# Squares that vanish on the high-spin state: the two half-filled orbitals of TiH⁻ at 1.73 Å, taken as a triplet

TiH⁻, with its nuclei 1.73 Å apart along z. We keep 2 electrons in 2 localized ROHF/def2-TZVP orbitals of the triplet, and freeze the other 22. Half filled in the mean field: 1 = dyz(Ti), 2 = dxz(Ti).

H = Σ h_pq E_pq + ½ Σ (pq|rs) (E_pq E_rs − δ_qr E_ps), where E_pq = a†_p↑ a_q↑ + a†_p↓ a_q↓. It is defined by these rounded integrals, in millihartree, with h_pq = h_qp and (pq|rs) = (qp|rs) = (rs|pq). Any others are zero.
h11 = −763, h22 = −763
(11|11) = 647, (11|22) = 598, (22|22) = 647
(12|12) = 25

Proved bounds are rounded outwards. Means, estimates and other approximate numbers below are rounded one at a time, so a list of them can miss its exact total in the last digit, and one that shows as zero may just be small.

The determinant |↑↑⟩, with every spin up, is the only one with its spin, so it is an exact eigenstate. Its energy is E₀ = −763 − 763 + 598 − 25 = −953. Is it the lowest state of 2 electrons, and by how much? The aim is to decide that by writing H − E₀ as a sum of squares |A|² = A†A with nothing left over.

Diagonalizing in floating point finds no lower state, so try to prove that there is none.

## Which squares can appear

The squares must add up to zero in this state, so each A must annihilate it. Write E12 for E_pq with p = 1 and q = 2, n1 = E11 and T12 = E12 + E21. The state has no singlet pair to remove and no room to add one, so P_pp = a_p↓ a_p↑ and P_pq = a_q↓ a_p↑ + a_p↓ a_q↑ annihilate it, and so do their adjoints. No electron can move either, so E_pq − δ_pq annihilates it too. Operators that remove a triplet pair don't, so the repulsion of triplet pairs has to be disposed of in some other way. Between the pairs pq and rs it is (pr|qs) − (ps|qr), with the lower triangle
12: 573

## Cancelling the triplet repulsion

Each electron has one partner, so for any symmetric matrix λ we may subtract λ(1) + λ(2) from the repulsion of every pair if we add λ to h. With one triplet pair, half its repulsion on the diagonal of λ cancels it:
λ11 = 286.5, λ22 = 286.5

What remains is H − E₀ = Σ M_xy P_x†P_y + f. Between the pairs pq and rs, M is half of (pr|qs) + (ps|qr) for the shifted repulsion:
P11: 74
P22: 25, 74
P12: 0, 0, 25
The one-electron part f vanishes in the high-spin state. With its highest level taken as zero, it is
f = 0

## The margin

Let N_s = Σ |P_pp|² + ½ Σ_{p<q} |P_pq|² count the singlet pairs. It equals (2 − S(S + 1))/2 for total spin S, and so does the same sum for the adjoints. Call the margin of a matrix the largest γ for which its quadratic form is still a sum of squares after subtracting γ N_s. It is the lowest eigenvalue between normalized pairs, which we round down and check exactly. M has the margin 49.

## Result

So it is proved that the multiplet with S = 1 is the only ground state of this Hamiltonian, as Hund's first rule would suggest, with the energy −953 exactly, and that every other spin lies above it by at least the amount in the table. Only these orbitals take part, and they were optimized for one spin, so this doesn't settle the molecule's own spin.
The last column comes from diagonalizing in floating point, and isn't part of the proof.

| S | N_s | lower bound on its energy minus E₀ | computed |
| --- | --- | --- | --- |
| 0 | 1 | 49 | 49.0 |

# The same method for the two half-filled orbitals of TiH⁻ at 2.55 Å, taken as a triplet

TiH⁻, with its nuclei 2.55 Å apart along z. We keep 2 electrons in 2 localized ROHF/def2-TZVP orbitals of the triplet, and freeze the other 22. Half filled in the mean field: 1 = dyz(Ti), 2 = dxz(Ti).

H = Σ h_pq E_pq + ½ Σ (pq|rs) (E_pq E_rs − δ_qr E_ps), where E_pq = a†_p↑ a_q↑ + a†_p↓ a_q↓. It is defined by these rounded integrals, in millihartree, with h_pq = h_qp and (pq|rs) = (qp|rs) = (rs|pq). Any others are zero.
h11 = −826, h22 = −826
(11|11) = 667, (11|22) = 615, (22|22) = 667
(12|12) = 26

The determinant |↑↑⟩, with every spin up, is the only one with its spin, so it is an exact eigenstate. Its energy is E₀ = −826 − 826 + 615 − 26 = −1063. Is it the lowest state of 2 electrons, and by how much? The aim is to decide that by writing H − E₀ as a sum of squares |A|² = A†A with nothing left over.

Diagonalizing in floating point finds no lower state, so try to prove that there is none.

## Which squares can appear

The state has no singlet pair to remove and no room to add one, so P_pp = a_p↓ a_p↑ and P_pq = a_q↓ a_p↑ + a_p↓ a_q↑ annihilate it, and so do their adjoints. Operators that remove a triplet pair don't, so the repulsion of triplet pairs has to be disposed of in some other way. Between the pairs pq and rs it is (pr|qs) − (ps|qr), with the lower triangle
12: 589

## Cancelling the triplet repulsion

Each electron has one partner, so for any symmetric matrix λ we may subtract λ(1) + λ(2) from the repulsion of every pair if we add λ to h. With one triplet pair, half its repulsion on the diagonal of λ cancels it:
λ11 = 294.5, λ22 = 294.5

What remains is H − E₀ = Σ M_xy P_x†P_y + f. Between the pairs pq and rs, M is half of (pr|qs) + (ps|qr) for the shifted repulsion:
P11: 78
P22: 26, 78
P12: 0, 0, 26
The one-electron part f vanishes in the high-spin state. With its highest level taken as zero, it is
f = 0

## The margin

Let N_s = Σ |P_pp|² + ½ Σ_{p<q} |P_pq|² count the singlet pairs. It equals (2 − S(S + 1))/2 for total spin S, and so does the same sum for the adjoints. M has the margin 52.

## Result

So it is proved that the multiplet with S = 1 is the only ground state of this Hamiltonian, as Hund's first rule would suggest, with the energy −1063 exactly, and that every other spin lies above it by at least the amount in the table. Only these orbitals take part, and they were optimized for one spin, so this doesn't settle the molecule's own spin.
The last column comes from diagonalizing in floating point, and isn't part of the proof.

| S | N_s | lower bound on its energy minus E₀ | computed |
| --- | --- | --- | --- |
| 0 | 1 | 52 | 52.0 |

# The same method for the two half-filled orbitals of TiH⁻ at 3.55 Å, taken as a triplet

TiH⁻, with its nuclei 3.55 Å apart along z. We keep 2 electrons in 2 localized ROHF/def2-TZVP orbitals of the triplet, and freeze the other 22. Half filled in the mean field: 1 = dyz(Ti), 2 = dxz(Ti).

H = Σ h_pq E_pq + ½ Σ (pq|rs) (E_pq E_rs − δ_qr E_ps), where E_pq = a†_p↑ a_q↑ + a†_p↓ a_q↓. It is defined by these rounded integrals, in millihartree, with h_pq = h_qp and (pq|rs) = (qp|rs) = (rs|pq). Any others are zero.
h11 = −873, h22 = −873
(11|11) = 671, (11|22) = 619, (22|22) = 671
(12|12) = 26

The determinant |↑↑⟩, with every spin up, is the only one with its spin, so it is an exact eigenstate. Its energy is E₀ = −873 − 873 + 619 − 26 = −1153. Is it the lowest state of 2 electrons, and by how much? The aim is to decide that by writing H − E₀ as a sum of squares |A|² = A†A with nothing left over.

Diagonalizing in floating point finds no lower state, so try to prove that there is none.

## Which squares can appear

The state has no singlet pair to remove and no room to add one, so P_pp = a_p↓ a_p↑ and P_pq = a_q↓ a_p↑ + a_p↓ a_q↑ annihilate it, and so do their adjoints. Operators that remove a triplet pair don't, so the repulsion of triplet pairs has to be disposed of in some other way. Between the pairs pq and rs it is (pr|qs) − (ps|qr), with the lower triangle
12: 593

## Cancelling the triplet repulsion

Each electron has one partner, so for any symmetric matrix λ we may subtract λ(1) + λ(2) from the repulsion of every pair if we add λ to h. With one triplet pair, half its repulsion on the diagonal of λ cancels it:
λ11 = 296.5, λ22 = 296.5

What remains is H − E₀ = Σ M_xy P_x†P_y + f. Between the pairs pq and rs, M is half of (pr|qs) + (ps|qr) for the shifted repulsion:
P11: 78
P22: 26, 78
P12: 0, 0, 26
The one-electron part f vanishes in the high-spin state. With its highest level taken as zero, it is
f = 0

## The margin

Let N_s = Σ |P_pp|² + ½ Σ_{p<q} |P_pq|² count the singlet pairs. It equals (2 − S(S + 1))/2 for total spin S, and so does the same sum for the adjoints. M has the margin 52.

## Result

So it is proved that the multiplet with S = 1 is the only ground state of this Hamiltonian, as Hund's first rule would suggest, with the energy −1153 exactly, and that every other spin lies above it by at least the amount in the table. Only these orbitals take part, and they were optimized for one spin, so this doesn't settle the molecule's own spin.
The last column comes from diagonalizing in floating point, and isn't part of the proof.

| S | N_s | lower bound on its energy minus E₀ | computed |
| --- | --- | --- | --- |
| 0 | 1 | 52 | 52.0 |

# The same method for the four half-filled orbitals of FeOF⁻ with its Fe–O bond stretched to 2.10 Å, taken as a quintet

FeOF⁻, bent to 120°, with its Fe–O bond stretched from 1.63 to 2.10 Å. It lies in the xy plane. We keep 4 electrons in 4 localized ROHF/def2-SVP orbitals of the quintet, and freeze the other 40. Half filled in the mean field: 1 = d(Fe), 2 = dyz(Fe), 3 = d′(Fe), 4 = d′′(Fe). Only the repulsion integrals that round to at least 3 millihartree in size are kept, and the mean field of the others is included in h.

H = Σ h_pq E_pq + ½ Σ (pq|rs) (E_pq E_rs − δ_qr E_ps), where E_pq = a†_p↑ a_q↑ + a†_p↓ a_q↓. It is defined by these rounded integrals, in millihartree, with h_pq = h_qp and (pq|rs) = (qp|rs) = (rs|pq). Any others are zero.
h11 = −2903, h22 = −2921, h33 = −2873, h44 = −2845, h13 = 2, h14 = 10, h34 = −9
(11|11) = 906, (11|22) = 869, (11|33) = 849, (11|44) = 837, (22|22) = 931, (22|33) = 855, (22|44) = 847, (33|33) = 911, (33|44) = 846, (44|44) = 918
(12|12) = 25, (13|13) = 29, (14|14) = 37, (23|23) = 33, (24|24) = 39, (34|34) = 34
(11|34) = 11, (22|13) = −11, (22|14) = 10, (22|34) = −5, (33|14) = −19, (44|13) = 10
(12|23) = 6, (12|24) = −6, (13|14) = −6, (13|34) = 8, (14|34) = −5

The determinant |↑↑↑↑⟩, with every spin up, is the only one with its spin, so it is an exact eigenstate. Its energy is E₀ = −2903 − 2921 − 2873 − 2845 + 869 + 849 + 837 + 855 + 847 + 846 − 25 − 29 − 37 − 33 − 39 − 34 = −6636. Is it the lowest state of 4 electrons, and by how much? The aim is to decide that by writing H − E₀ as a sum of squares |A|² = A†A with nothing left over.

Diagonalizing in floating point finds no lower state, so try to prove that there is none.

## Which squares can appear

The state has no singlet pair to remove and no room to add one, so P_pp = a_p↓ a_p↑ and P_pq = a_q↓ a_p↑ + a_p↓ a_q↑ annihilate it, and so do their adjoints. Operators that remove a triplet pair don't, so the repulsion of triplet pairs has to be disposed of in some other way. Between the pairs pq and rs it is (pr|qs) − (ps|qr), with the lower triangle
12: 844
13: 0, 820
14: 0, 17, 800
23: 17, 0, 0, 822
24: −16, 0, 0, −5, 808
34: 0, 27, 15, 0, 0, 812

## Cancelling the triplet repulsion

Each electron has three partners, so for any symmetric matrix λ we may subtract λ(1) + λ(2) from the repulsion of every pair if we add 3 λ to h. The least-squares choice is λ = (v − tr v/6)/2, where v_pq = Σ_r ((pq|rr) − (pr|rq)) is the mean field. Rounded, it is
λ11 = 414, λ22 = 419, λ33 = 409, λ44 = 392, λ13 = −1, λ14 = −6, λ34 = 6

That leaves a much smaller triplet repulsion w,
12: 11
13: 0, −3
14: 0, 11, −6
23: 16, 0, 0, −6
24: −22, 0, 0, −11, −3
34: 0, 21, 16, 0, 0, 11
Take w_pq,rs to be antisymmetric in p, q and in r, s. Up to one-electron terms, this repulsion is ¼ Σ w_pq,rs (E_rp − δ_rp)†(E_qs − δ_qs), summed over all four indices, which is a quadratic form in operators that annihilate the state. Its lowest eigenvalue is at least −9.9, so it becomes a sum of squares when 9.9 Σ |E_pq − δ_pq|² is added. That sum is four times the number of singlet pairs, so 39.6 comes off the energy of every singlet pair. The one-electron terms, ¾ Σ w_pr,qr E_pq, are 1.5 n1 + 1.5 n2 + 1.5 n3 + 1.5 n4 + 0.75 T14, and they join h.

What remains is H − E₀ ≥ Σ M_xy P_x†P_y + f. Between the pairs pq and rs, M is half of (pr|qs) + (ps|qr) for the shifted repulsion, less 39.6 on the diagonal for each P_pp and 19.8 for each P_pq, as those have the squared norm 2:
P11: 38.4
P22: 25, 53.4
P33: 29, 33, 53.4
P44: 37, 39, 34, 94.4
P12: 0, 0, 0, 0, 10.7
P13: 1, 6, 1, −5, 0, 7.7
P14: 6, −6, 8, 6, 0, −0.5, 14.2
P23: 0, 0, 0, 0, −2, 0, 0, 10.2
P24: 0, 0, 0, 0, 5, 0, 0, −5.5, 17.7
P34: −6, 0, −6, −6, 0, −2.5, 3, 0, 0, 19.7
The one-electron part f vanishes in the high-spin state. With its highest level taken as zero, it is
f = 56 − 15 n1 − 18 n2 − 23 n4 − T13 − 7.25 T14 + 9 T34

## Paying for the one-electron part

Let N_s = Σ |P_pp|² + ½ Σ_{p<q} |P_pq|² count the singlet pairs. It equals (6 − S(S + 1))/2 for total spin S, and so does the same sum for the adjoints. M has the margin 2.5, but f favours pairing the electrons in its lowest eigenvectors, and has to be paid for first.

The squares of the adjoints supply one-electron terms. For different p, q and r,
P_pp P_pp† − P_pp† P_pp = 1 − n_p
P_pq P_pq† − P_pq† P_pq = 2 − n_p − n_q
P_pq P_pp† − P_pp† P_pq = −E_pq
P_rq P_rp† − P_rp† P_rq = −E_pq
So look for a symmetric Q with Σ Q_xy (P_y P_x† − P_x† P_y) = f, up to a multiple of the fixed number of electrons. Then what remains is Σ Q_xy P_y P_x† + Σ (M − Q)_xy P_x†P_y. The simplest solution pays for each level with its own P_pp, and for each hop with the P_pp of the lower of its two orbitals:
Q(P11, P11) = 15, Q(P22, P22) = 18, Q(P44, P44) = 23, Q(P11, P13) = 1, Q(P44, P14) = 7.25, Q(P44, P34) = −9
Q has the margin −8.5 and M − Q has −5.3, so H − E₀ ≥ −13.8 N_s.

There are more unknowns than equations, so the other pairs can share the load. A numerical search for the largest total margin reaches about 2.6 (computed, not proved), and its rounded Q is
Q(P11, P11) = 10, Q(P22, P22) = 1, Q(P33, P33) = 1, Q(P44, P44) = 12, Q(P12, P12) = 9, Q(P14, P14) = 1, Q(P23, P23) = 1, Q(P24, P24) = 12, Q(P34, P34) = 3, Q(P11, P13) = 1, Q(P11, P14) = 2, Q(P44, P14) = 0.25, Q(P44, P34) = −5, Q(P12, P24) = 5, Q(P23, P24) = −4
Q has the margin −1.3 and M − Q has 1.6, so H − E₀ ≥ 0.3 N_s.

## Result

So it is proved that the multiplet with S = 2 is the only ground state of this Hamiltonian, as Hund's first rule would suggest, with the energy −6636 exactly, and that every other spin lies above it by at least the amount in the table. Only these orbitals take part, and they were optimized for one spin, so this doesn't settle the molecule's own spin.
The last column comes from diagonalizing in floating point, and isn't part of the proof.

| S | N_s | lower bound on its energy minus E₀ | computed |
| --- | --- | --- | --- |
| 1 | 2 | 0.6 | 104.3 |
| 0 | 3 | 0.9 | 154.8 |

# The same method for the four half-filled orbitals of FeOF⁻ with its Fe–O bond stretched to 2.80 Å, taken as a quintet

FeOF⁻, bent to 120°, with its Fe–O bond stretched from 1.63 to 2.80 Å. We keep 4 electrons in 4 localized ROHF/def2-SVP orbitals of the quintet, and freeze the other 40. Half filled in the mean field: 1 = d′(Fe), 2 = d(Fe), 3 = d′′(Fe), 4 = d′′′(Fe). Only the repulsion integrals that round to at least 3 millihartree in size are kept, and the mean field of the others is included in h.

H = Σ h_pq E_pq + ½ Σ (pq|rs) (E_pq E_rs − δ_qr E_ps), where E_pq = a†_p↑ a_q↑ + a†_p↓ a_q↓. It is defined by these rounded integrals, in millihartree, with h_pq = h_qp and (pq|rs) = (qp|rs) = (rs|pq). Any others are zero.
h11 = −2961, h22 = −2964, h33 = −2935, h44 = −2890, h13 = −3, h14 = 4, h34 = −4
(11|11) = 928, (11|22) = 864, (11|33) = 865, (11|44) = 854, (22|22) = 933, (22|33) = 868, (22|44) = 852, (33|33) = 911, (33|44) = 839, (44|44) = 924
(12|12) = 33, (13|13) = 27, (14|14) = 36, (23|23) = 27, (24|24) = 38, (34|34) = 38
(11|13) = 3, (11|34) = 17, (22|13) = −8, (22|14) = 8, (22|34) = −14, (33|13) = 3, (33|14) = −11, (44|13) = 10
(12|23) = 6, (12|24) = −4, (13|14) = −9, (13|34) = 5, (14|34) = −3, (23|24) = 7

The determinant |↑↑↑↑⟩, with every spin up, is the only one with its spin, so it is an exact eigenstate. Its energy is E₀ = −2961 − 2964 − 2935 − 2890 + 864 + 865 + 854 + 868 + 852 + 839 − 33 − 27 − 36 − 27 − 38 − 38 = −6807. Is it the lowest state of 4 electrons, and by how much? The aim is to decide that by writing H − E₀ as a sum of squares |A|² = A†A with nothing left over.

Diagonalizing in floating point finds no lower state, so try to prove that there is none.

## Which squares can appear

The state has no singlet pair to remove and no room to add one, so P_pp = a_p↓ a_p↑ and P_pq = a_q↓ a_p↑ + a_p↓ a_q↑ annihilate it, and so do their adjoints. Operators that remove a triplet pair don't, so the repulsion of triplet pairs has to be disposed of in some other way. Between the pairs pq and rs it is (pr|qs) − (ps|qr), with the lower triangle
12: 831
13: 0, 838
14: 0, 26, 818
23: 14, 0, 0, 841
24: −12, 0, 0, −21, 814
34: 0, 16, 13, 0, 0, 801

## Cancelling the triplet repulsion

Each electron has three partners, so for any symmetric matrix λ we may subtract λ(1) + λ(2) from the repulsion of every pair if we add 3 λ to h. The least-squares choice is λ = (v − tr v/6)/2, where v_pq = Σ_r ((pq|rr) − (pr|rq)) is the mean field. Rounded, it is
λ11 = 420, λ22 = 419, λ33 = 416, λ44 = 393, λ13 = −1, λ14 = −2, λ34 = 3

That leaves a much smaller triplet repulsion w,
12: −8
13: 0, 2
14: 0, 23, 5
23: 13, 0, 0, 6
24: −14, 0, 0, −24, 2
34: 0, 14, 14, 0, 0, −8
Up to one-electron terms, this repulsion is ¼ Σ w_pq,rs (E_rp − δ_rp)†(E_qs − δ_qs), summed over all four indices, which is a quadratic form in operators that annihilate the state. Its lowest eigenvalue is at least −10, so it becomes a sum of squares when 10 Σ |E_pq − δ_pq|² is added. That sum is four times the number of singlet pairs, so 40 comes off the energy of every singlet pair. The one-electron terms, ¾ Σ w_pr,qr E_pq, are −0.75 n1 − 0.75 n4 + 0.75 T13 − 0.75 T34, and they join h.

What remains is H − E₀ ≥ Σ M_xy P_x†P_y + f. Between the pairs pq and rs, M is half of (pr|qs) + (ps|qr) for the shifted repulsion, less 40 on the diagonal for each P_pp and 20 for each P_pq, as those have the squared norm 2:
P11: 48
P22: 33, 55
P33: 27, 27, 39
P44: 36, 38, 38, 98
P12: 0, 0, 0, 0, 9
P13: 4, 6, 4, −3, 0, 8
P14: 2, −4, 5, 2, 0, 2.5, 18.5
P23: 0, 0, 0, 0, −0.5, 0, 0, 10
P24: 0, 0, 0, 0, 3, 0, 0, −5, 19
P34: −9, 7, −3, −3, 0, −2, 4, 0, 0, 14
The one-electron part f vanishes in the high-spin state. With its highest level taken as zero, it is
f = 59.5 − 14.75 n1 − 20 n2 − 24.75 n4 − 5.25 T13 − 2 T14 + 4.25 T34

## Paying for the one-electron part

Let N_s = Σ |P_pp|² + ½ Σ_{p<q} |P_pq|² count the singlet pairs. It equals (6 − S(S + 1))/2 for total spin S, and so does the same sum for the adjoints. M has the margin 0.9, but f favours pairing the electrons in its lowest eigenvectors, and has to be paid for first.

The simplest solution pays for each level with its own P_pp, and for each hop with the P_pp of the lower of its two orbitals:
Q(P11, P11) = 14.75, Q(P22, P22) = 20, Q(P44, P44) = 24.75, Q(P11, P13) = 5.25, Q(P44, P14) = 2, Q(P44, P34) = −4.25
Q has the margin −3.1 and M − Q has −11.3, so H − E₀ ≥ −14.4 N_s.

A numerical search for the largest total margin reaches about 1.0 (computed, not proved), and its rounded Q is
Q(P11, P11) = 1, Q(P22, P22) = 1.25, Q(P33, P33) = 1.25, Q(P44, P44) = 1, Q(P12, P12) = 7, Q(P14, P14) = 11, Q(P23, P23) = 1, Q(P24, P24) = 15, Q(P34, P34) = 2, Q(P11, P14) = 1, Q(P22, P14) = −1, Q(P33, P13) = 0.25, Q(P33, P34) = −0.25, Q(P12, P24) = 1, Q(P14, P34) = 5, Q(P23, P24) = −4
Q has the margin −0.9 and M − Q has 1.3, so H − E₀ ≥ 0.4 N_s.

## Result

So it is proved that the multiplet with S = 2 is the only ground state of this Hamiltonian, as Hund's first rule would suggest, with the energy −6807 exactly, and that every other spin lies above it by at least the amount in the table. Only these orbitals take part, and they were optimized for one spin, so this doesn't settle the molecule's own spin.
The last column comes from diagonalizing in floating point, and isn't part of the proof.

| S | N_s | lower bound on its energy minus E₀ | computed |
| --- | --- | --- | --- |
| 1 | 2 | 0.8 | 112.4 |
| 0 | 3 | 1.2 | 156.6 |

# The same method for the four half-filled orbitals of MgC at 2.55 Å, taken as a quintet

MgC, with its nuclei 2.55 Å apart along z. We keep 4 electrons in 4 localized ROHF/cc-pVDZ orbitals of the quintet, and freeze the other 14. Half filled in the mean field: 1 = s(Mg), 2 = sp(C), 3 = px(C), 4 = py(C). Only the repulsion integrals that round to at least 3 millihartree in size are kept, and the mean field of the others is included in h.

H = Σ h_pq E_pq + ½ Σ (pq|rs) (E_pq E_rs − δ_qr E_ps), where E_pq = a†_p↑ a_q↑ + a†_p↓ a_q↓. It is defined by these rounded integrals, in millihartree, with h_pq = h_qp and (pq|rs) = (qp|rs) = (rs|pq). Any others are zero.
h11 = −802, h22 = −1366, h33 = −1333, h44 = −1333, h12 = 59
(11|11) = 319, (11|22) = 166, (11|33) = 160, (11|44) = 160, (22|22) = 503, (22|33) = 450, (22|44) = 450, (33|33) = 507, (33|44) = 457, (44|44) = 507
(12|12) = 3, (23|23) = 29, (24|24) = 29, (34|34) = 25
(11|12) = 5, (22|12) = −10, (33|12) = −7, (44|12) = −7
(13|23) = −3, (14|24) = −3

The determinant |↑↑↑↑⟩, with every spin up, is the only one with its spin, so it is an exact eigenstate. Its energy is E₀ = −802 − 1366 − 1333 − 1333 + 166 + 160 + 160 + 450 + 450 + 457 − 3 − 29 − 29 − 25 = −3077. Is it the lowest state of 4 electrons, and by how much? The aim is to decide that by writing H − E₀ as a sum of squares |A|² = A†A with nothing left over.

Let E be the lowest energy. Diagonalizing in floating point puts it below E₀, so first prove that.

## A trial state

H is small enough to diagonalize numerically, so we use the ground state and its energy to choose a short trial state, allowing up to seven configurations and 26 determinants in all. For an upper bound, mix these configurations, where |20↑↑⟩ means a†_1↑ a†_1↓ a†_3↑ a†_4↑ acting on the vacuum, and so on:
φ1 = |↑↑↑↓⟩ + |↑↓↑↑⟩ − 2|↓↑↑↑⟩
φ2 = |20↑↑⟩
φ3 = |02↑↑⟩
The determinant |↑↑↑↓⟩ has the energy −802 − 1366 − 1333 − 1333 + 166 + 160 + 160 + 450 + 450 + 457 − 3 − 29 = −3023. By the Slater–Condon rules, the lower triangle of ⟨φi|H + 3023|φj⟩ is
φ1: −243
φ2: 165, 144
φ3: 108, 3, 302
Take ψ = 10 φ1 − 8 φ2 − 3 φ3. Then ⟨ψ|H + 3023|ψ⟩ = −45102 and ⟨ψ|ψ⟩ = 673, so E ≤ −3023 − 45102/673 ≤ −3090.0.

That is at least 13 below E₀, so the high-spin state isn't the ground state, and something must be left over. The same squares will then bound how much lower the other spins can be.

## Which squares can appear

The state has no singlet pair to remove and no room to add one, so P_pp = a_p↓ a_p↑ and P_pq = a_q↓ a_p↑ + a_p↓ a_q↑ annihilate it, and so do their adjoints. Operators that remove a triplet pair don't, so the repulsion of triplet pairs has to be disposed of in some other way. Between the pairs pq and rs it is (pr|qs) − (ps|qr), with the lower triangle
12: 163
13: 0, 160
14: 0, 0, 160
23: 0, −4, 0, 421
24: 0, 0, −4, 0, 421
34: 0, 0, 0, 0, 0, 432

## Cancelling the triplet repulsion

Each electron has three partners, so for any symmetric matrix λ we may subtract λ(1) + λ(2) from the repulsion of every pair if we add 3 λ to h. The least-squares choice is λ = (v − tr v/6)/2, where v_pq = Σ_r ((pq|rr) − (pr|rq)) is the mean field. Rounded, it is
λ11 = −51, λ22 = 210, λ33 = 214, λ44 = 214, λ12 = −4

That leaves a much smaller triplet repulsion w,
12: 4
13: 0, −3
14: 0, 0, −3
23: 0, 0, 0, −3
24: 0, 0, 0, 0, −3
34: 0, 0, 0, 0, 0, 4
Up to one-electron terms, this repulsion is ¼ Σ w_pq,rs (E_rp − δ_rp)†(E_qs − δ_qs), summed over all four indices, which is a quadratic form in operators that annihilate the state. Its lowest eigenvalue is at least −1, so it becomes a sum of squares when Σ |E_pq − δ_pq|² is added. That sum is four times the number of singlet pairs, so 4 comes off the energy of every singlet pair. The one-electron terms, ¾ Σ w_pr,qr E_pq, are −1.5 n1 − 1.5 n2 − 1.5 n3 − 1.5 n4, and they join h.

What remains is H − E₀ ≥ Σ M_xy P_x†P_y + f. Between the pairs pq and rs, M is half of (pr|qs) + (ps|qr) for the shifted repulsion, less 4 on the diagonal for each P_pp and 2 for each P_pq, as those have the squared norm 2:
P11: 417
P22: 3, 79
P33: 0, 29, 75
P44: 0, 29, 25, 75
P12: 9, −6, −3, −3, 3
P13: 0, 0, 0, 0, 0, −3.5
P14: 0, 0, 0, 0, 0, 0, −3.5
P23: 0, 0, 0, 0, 0, −3, 0, 25.5
P24: 0, 0, 0, 0, 0, 0, −3, 0, 25.5
P34: 0, 0, 0, 0, 0, 0, 0, 0, 0, 25
The one-electron part f vanishes in the high-spin state. With its highest level taken as zero, it is
f = 309 − 264 n1 − 45 n2 + 47 T12

## Paying for the one-electron part

Let N_s = Σ |P_pp|² + ½ Σ_{p<q} |P_pq|² count the singlet pairs. It equals (6 − S(S + 1))/2 for total spin S, and so does the same sum for the adjoints. M has the margin −7.7, but f favours pairing the electrons in its lowest eigenvectors, and has to be paid for first.

The simplest solution pays for each level with its own P_pp, and for each hop with the P_pp of the lower of its two orbitals:
Q(P11, P11) = 264, Q(P22, P22) = 45, Q(P11, P12) = −47
Q has the margin −15.8 and M − Q has −29.9, so H − E₀ ≥ −45.7 N_s.

A numerical search for the largest total margin reaches about −15.9 (computed, not proved), and its rounded Q is
Q(P11, P11) = 276, Q(P22, P22) = 29, Q(P33, P33) = 2, Q(P44, P44) = 2, Q(P12, P12) = 4, Q(P13, P13) = 3, Q(P14, P14) = 3, Q(P23, P23) = 17, Q(P24, P24) = 17, Q(P11, P22) = 17, Q(P11, P33) = 14, Q(P11, P44) = 14, Q(P11, P12) = −25, Q(P22, P33) = 1, Q(P22, P44) = 1, Q(P22, P12) = −8, Q(P33, P44) = 1, Q(P33, P12) = −1, Q(P44, P12) = −1, Q(P13, P23) = −7, Q(P14, P24) = −7
Q has the margin 0 and M − Q has −17.4, so H − E₀ ≥ −17.4 N_s.

## Result

So it is proved that the ground state of this Hamiltonian lies between 13 and 52.2 below the high-spin state, and that each spin obeys the bound in the table.
The last column comes from diagonalizing in floating point, and isn't part of the proof.

| S | N_s | lower bound on its energy minus E₀ | computed |
| --- | --- | --- | --- |
| 1 | 2 | −34.8 | −20.8 |
| 0 | 3 | −52.2 | 48.0 |